Free energy of the Ising ferromagnet on the dice lattice with two types of bond

The infinite dice lattice has sites A, B and C in each cell (x,y). With a bare letter meaning cell 0, the bonds of type 1 are the translates of A–B, A–B(−1,0), B–C and B–C(−1,0); those of type 2 are the translates of A–B(0,−1) and B–C(0,−1). Each site has a spin + or −, and δᵢⱼ is 1 for equal spins and 0 otherwise. The Boltzmann weight has a factor (3/2)^δᵢⱼ for each bond of type 1 and 5^δᵢⱼ for each bond of type 2. Up to a shift of the energy's zero, that is H = −ΣJσᵢσⱼ with βJ₁ = 0.203 and βJ₂ = 0.805. Z sums these weights on a box of N sites with free boundaries. Bound p = lim (ln Z)/N, which is −βf per site.

Bounds are rounded outwards (lower ones down, upper ones up). Gaps and percentages come from the printed numbers.

Give the states +, − independent probabilities (10/11, 1/11) on A and C; (44/45, 1/45) on B. By Gibbs–Bogoliubov, p is at least any state's entropy plus its mean log weight, here 0.2386 + (196/165) ln(3/2) + (98/165) ln 5, so p ≥ 1.6761.

Order the sites by y, then x, then letter, and write the weight as a product of one factor W per site, which depends on that site and on a few earlier ones, its shield. Summing over the last site turns its W into a number R(shield), and so on backwards, so each site multiplies Z by between min R and max R. Moving a positive factor from some sites in one W to their translates in another leaves p unchanged, and can make R more even. Each site is numbered 0, and its shield 1, 2, … is the first k of its list, but always includes those before the semicolon, with which it interacts.
A: B(−1,0), B(0,−1); C(0,−1), C(−1,0), B(1,−1), C(1,−1), B(2,−1), C(2,−1), C(−2,0), B(3,−1), B(−2,0)
B: A, C(−1,0), C(0,−1); B(1,−1), C(1,−1), B(−1,0), B(2,−1), C(2,−1), C(−2,0), B(3,−1), B(−2,0)
C: B; C(1,−1), B(2,−1), B(1,−1), C(−1,0), C(2,−1), B(−1,0), B(3,−1), C(−2,0), C(3,−1), B(−2,0)
Shield states are listed up to reversing all spins.

With nothing moved, only the sites that interact with site 0 matter.
A: W = (3/2)^δ₀₁ · 5^δ₀₂, so R(++) = 15/2 + 1 = 17/2, R(+−) = 3/2 + 5 = 13/2.
B: W = (3/2)^(δ₀₁ + δ₀₂) · 5^δ₀₃, so R(+++) = 45/4 + 1 = 49/4, R(++−) = 9/4 + 5 = 29/4, R(+−+) = R(+−−) = 15/2 + 3/2 = 9.
C: W = (3/2)^δ₀₁, and R = 3/2 + 1 = 5/2 always.
Hence 13/2 × 29/4 × 5/2 ≤ e^(3p) ≤ 17/2 × 49/4 × 5/2, and 1.589 ≤ p ≤ 1.854.

At k = 2, move factors from 2,3 of B to 0,2 of C.
A: W = (3/2)^δ₀₁ · 5^δ₀₂, so R(++) = 15/2 + 1 = 17/2, R(+−) = 3/2 + 5 = 13/2.
B: W = (3/2)^(δ₀₁ + δ₀₂) · 5^δ₀₃ · (3/4)^δ₂₃, so R(+++) = 135/16 + 3/4 = 147/16, R(++−) = 9/4 + 5 = 29/4, R(+−+) = 15/2 + 3/2 = 9, R(+−−) = 9/8 + 45/8 = 27/4.
C: W = (3/2)^δ₀₁ · (4/3)^δ₀₂, so R(++) = 2 + 1 = 3, R(+−) = 3/2 + 4/3 = 17/6.
Hence 13/2 × 27/4 × 17/6 ≤ e^(3p) ≤ 17/2 × 147/16 × 3, and 1.607 ≤ p ≤ 1.819.

At k = 3, move factors from 2,3 of A to 1,0 of C; 1,3 of B to 0,3 of A and 2,3 of B to 0,2 of C.
A: W = (3/2)^δ₀₁ · 5^δ₀₂ · (6/7)^δ₂₃ · (9/7)^δ₀₃, so R(+++) = 405/49 + 6/7 = 447/49, R(++−) = 15/2 + 9/7 = 123/14, R(+−+) = 27/14 + 5 = 97/14, R(+−−) = 9/7 + 270/49 = 333/49.
B: W = (3/2)^(δ₀₁ + δ₀₂) · 5^δ₀₃ · (7/9)^(δ₁₃ + δ₂₃), so R(+++) = 245/36 + 49/81 = 2401/324, R(++−) = 9/4 + 5 = 29/4, R(+−+) = R(+−−) = 35/6 + 7/6 = 7.
C: W = (3/2)^δ₀₁ · (7/6)^δ₀₁ · (9/7)^δ₀₂, so R(+++) = R(++−) = 9/4 + 1 = 13/4, R(+−+) = R(+−−) = 7/4 + 9/7 = 85/28.
Hence 333/49 × 7 × 85/28 ≤ e^(3p) ≤ 447/49 × 2401/324 × 13/4, and 1.657 ≤ p ≤ 1.798.

At k = 4, move factors from 1,2 of A to 0,4 of B; 2,3 of A to 1,0 of C; 1,2 of B to 0,4 of A; 1,3 of B to 0,3 of A; 3,4 of B to 2,0 of B and 2,3 of B to 0,2 of C.
A: W = (3/2)^δ₀₁ · 5^δ₀₂ · (10/13)^(−δ₀₃ + δ₁₂) · (11/13)^δ₂₃ · (25/24)^δ₀₄, so R(++++) = 6.61058 + 0.65089 ≈ 7.261, R(+++−) = 7.024, R(++−+) = 7.010, R(++−−) = 5.769 + 1.042 = 6.811, R(+−++) = 7.031, R(+−+−) = 7.158, R(+−−+) = 6.822, R(+−−−) = 6.998.
B: W = (3/2)^(δ₀₁ + δ₀₂) · 5^δ₀₃ · (13/10)^(δ₀₄ − δ₁₃) · (24/25)^δ₁₂ · (7/6)^(δ₀₂ − δ₃₄) · (7/10)^δ₂₃, so R(++++) = 8.003, R(+++−) = 6.785 + 0.672 = 7.457, R(++−+) = 3.276 + 4.800 = 8.076, R(++−−) = 7.509, R(+−++) = 7.582, R(+−+−) = 7.519, R(+−−+) = 7.490, R(+−−−) = 7.725.
C: W = (3/2)^δ₀₁ · (13/11)^δ₀₁ · (10/7)^δ₀₂, so R(+−++) = R(+−+−) = R(+−−+) = R(+−−−) = 39/22 + 10/7 = 493/154, and otherwise R = 272/77.
Hence, rounding outwards, 6.810 × 7.456 × 493/154 ≤ e^(3p) ≤ 7.262 × 8.076 × 272/77, and 1.696 ≤ p ≤ 1.778.

Next, arbitrary moved factors are optimized for each side separately, the lower one by a local search. The upper bound is then the Markov entropy decomposition, which replaces the entropy per site by that of a site given its shield. Gaps are relative to Δ = p − 1.4999, the gain over uniformly random states, which is 0.238 at the midpoint of the best bounds.
k | shield states | p ≥ | p ≤ | gap/Δ | time
1 | 7 | 1.702 | 1.854 | 64% | 0.2 s
2 | 8 | 1.705 | 1.817 | 47% | 0.2 s
3 | 12 | 1.712 | 1.783 | 30% | 0.2 s
4 | 24 | 1.721 | 1.763 | 18% | 0.3 s
5 | 48 | 1.728 | 1.748 | 8.4% | 0.3 s
7 | 192 | 1.7339 | 1.7424 | 3.6% | 0.6 s
9 | 768 | 1.7363 | 1.7404 | 1.7% | 5 s
11 | 3,072 | 1.7374 | 1.7393 | 0.80% | 19 s

Adding B(1,−1) for A, C(1,−1) for B and C(−1,0) for C at k = 5 divides the gap by 2.1, while adding C(1,−1) for C at k = 2 removes 26% of it. The Bethe approximation, 1.7231, lies 6.0% of Δ below the best lower bound. At k = 7, the upper bound is 1.854 with nothing moved, no better with one-site factors, 1.7444 with pairs, no better with triples and 1.7424 with four-site factors, as with all factors.

The local distribution that attains the k = 11 upper bound has, uncertified, ⟨δᵢⱼ⟩ = 0.679 on type 1 and ⟨δᵢⱼ⟩ = 0.855 on type 2, against 0.891 and 0.891 in the product state. With the weight 5^(δᵢⱼ) changed to w^(δᵢⱼ), the bounds on p are these.
w | product state ≥ | k = 7 ≥ | k = 7 ≤
2 | 1.196 | 1.2636 | 1.2665
3 | 1.386 | 1.4586 | 1.4640
4 | 1.545 | 1.6101 | 1.6173
5 | 1.676 | 1.7339 | 1.7424
6 | 1.786 | 1.8384 | 1.8480
8 | 1.964 | 2.009 | 2.020
15 | 2.365 | 2.396 | 2.411